Delsarte–Yudin and Cohn–Woo three-point bounds for 42 axes on ℝP⁷ with the Yukawa repulsion exp(−1.5r)/r

N = 42 undirected axes in ℝ⁸ act as classical particles. Two at an angle θ have the distance r = sin θ. The energy E sums exp(−1.5r)/r over all 861 pairs, and E₀ is its minimum.

Bounds are rounded outwards (lower ones down, upper ones up). The percentages that pairs and triples leave or close come from the printed bounds.

Write exp(−1.5r)/r as f(t), with t = cos²θ. The zonal polynomials of ℝP⁷ are P₁ = (8t − 1)/7, P₂ = (40t² − 20t + 1)/21, P₃ = (896t³ − 840t² + 180t − 5)/231, P₄ = (3840t⁴ − 5376t³ + 2240t² − 280t + 5)/429, … By the addition theorem, each structure factor S_k = 1 + (1/21) Σ_pairs P_k(t) is a sum of squares. For h = Σ c_k P_k,
E = 882 c₀ − 21 h(1) + Σ_pairs (f − h) + 21 Σ_(k≥1) c_k S_k,
so E₀ ≥ 882 c₀ − 21 h(1) if h ≤ f and c₁, c₂, … ≥ 0.

Where should h touch f? The uniform moments are ⟨t^j⟩ = 1/8, 3/80, 1/64, … If S₁ to S_m vanished, a particle's 41 partners would have Σ t^j = 42⟨t^j⟩ − 1 = 17/4, 23/40, −11/32, … up to j = m. Rule m, the Gauss or Radau quadrature for these sums, puts w partners at each root t of a polynomial. As f's derivatives are nonnegative, its Hermite interpolant there is an h ≤ f. Each has c_k ≥ 0, and proves E₀ ≥ 21 Σ w f. The last column is the rule's own 1 + Σ w P_(m+1)(t), which no real configuration can make negative. All entries are calculated from the unrounded t and w.
m | polynomial | t (w) | f(t) | lower bound | S_(m+1)
1 | 164t − 17 | 0.104 (41) | 0.2553 | 219.79 | −0.26
2 | t(170t − 23) | 0 (9.59), 0.135 (31.41) | 0.2231, 0.2666 | 220.763 | 1.6
At m = 3, 40t² + 120t − 13 has a root outside (0, 1). Rule 2 has S₄ = 0.83, S₅ = 0.91, S₆ = 1.2, S₇ = 0.85, S₈ = 1.1, and nothing negative up to k = 14, so by duality those degrees add nothing.

For an explicit h of degree 2, round the nodes to 0, 0.15, 0.15 (doubled where h is tangent). Calculated unrounded and shown to 6 decimals, f's divided differences are
order 0: 0.22313, 0.272076, 0.272076
order 1: 0.326309, 0.381376
order 2: 0.367118
h = 0.22313 + 0.326309t + 0.367118t(t − 0.15)
= 0.22313 + 0.271241t + 0.367118t²
= 0.270802 + 0.39795 P₁ + 0.192737 P₂.
Here f − h = t(t − 0.15)² f⁽³⁾(ξ)/6 ≥ 0, h(1) = 0.861489 and E₀ ≥ 220.75.

Could real particles follow rule 2? Call its shells A, B. The polynomials ℓ_a = Σ ℓ_ak P_k that are 1 on shell a and 0 on the others are 0.0761 − 6.4674 P₁, 0.9239 + 6.4674 P₁. Sums of their products would be uniform averages, so a pair in shell c, at t, would carry 42 Σ ℓ_ak ℓ_bk P_k(t)/n_k − ℓ_a(1)δ_bc − ℓ_b(1)δ_ac triangles with the other sides a and b, where n_k = 1, 35 counts harmonics. The table uses the unrounded t and ℓ.
ab on c | Gram determinant (best signs) | count
AA on A | 1 | 5.855
AB on A | 0.865 | 2.732
BB on A | 0.729 | 28.681
AA on B | 0.865 | 0.834
AB on B | 0.729 | 8.753
BB on B | 0.694 | 21.66
The counts aren't all integers.

For three distinct particles x, y, z let u = x·y, v = x·z, p = y·z − uv and q = (1 − u²)(1 − v²). The zonal polynomials of the azimuths about x become Q₀ = 1, Q₁ = p, Q₂ = (7p² − q)/6, Q₃ = (3p³ − pq)/2, Q₄ = (33p⁴ − 18p²q + q²)/16, Q₅ = (143p⁵ − 110p³q + 15pq²)/48, … Averaged over triples, for i, j of the parity of k, M_k[i, j] = 40⟨u^i v^j Q_k⟩ + ⟨u^(i+j) (1 − u²)^k⟩ is positive semidefinite, by the same addition theorem, and the Gram determinant requires q ≥ p². A semidefinite program adds this up to total degree D, and interval arithmetic verifies its bound.
D | moments | nearest shells t (w) with w > 0.06, uncertified | lower bound | seconds
8 | 14 | 0 (9.6), 0.14 (31.4) | no gain | 0.09
12 | 33 | 0 (9.6), 0.14 (31.4) | no gain | 0.3
16 | 63 | 0 (9.6), 0.14 (31.4) | no gain | 0.97
20 | 107 | 0 (9.6), 0.14 (31.4) | no gain | 2.3

The best of 1000 numerical descents has, numerically, 23 kinds of site, with t from 0 to 0.255. Its verified energy gives 220.763 ≤ E₀ ≤ 220.885. Random positions average 238.17, so the correlation energy (the amount that the upper bound saves) is 17.29. Pairs alone leave 0.71% of the correlation energy. Triples close 0% of that at D = 8, 0% at D = 12, 0% at D = 16 and 0% at D = 20, leaving 0.71%.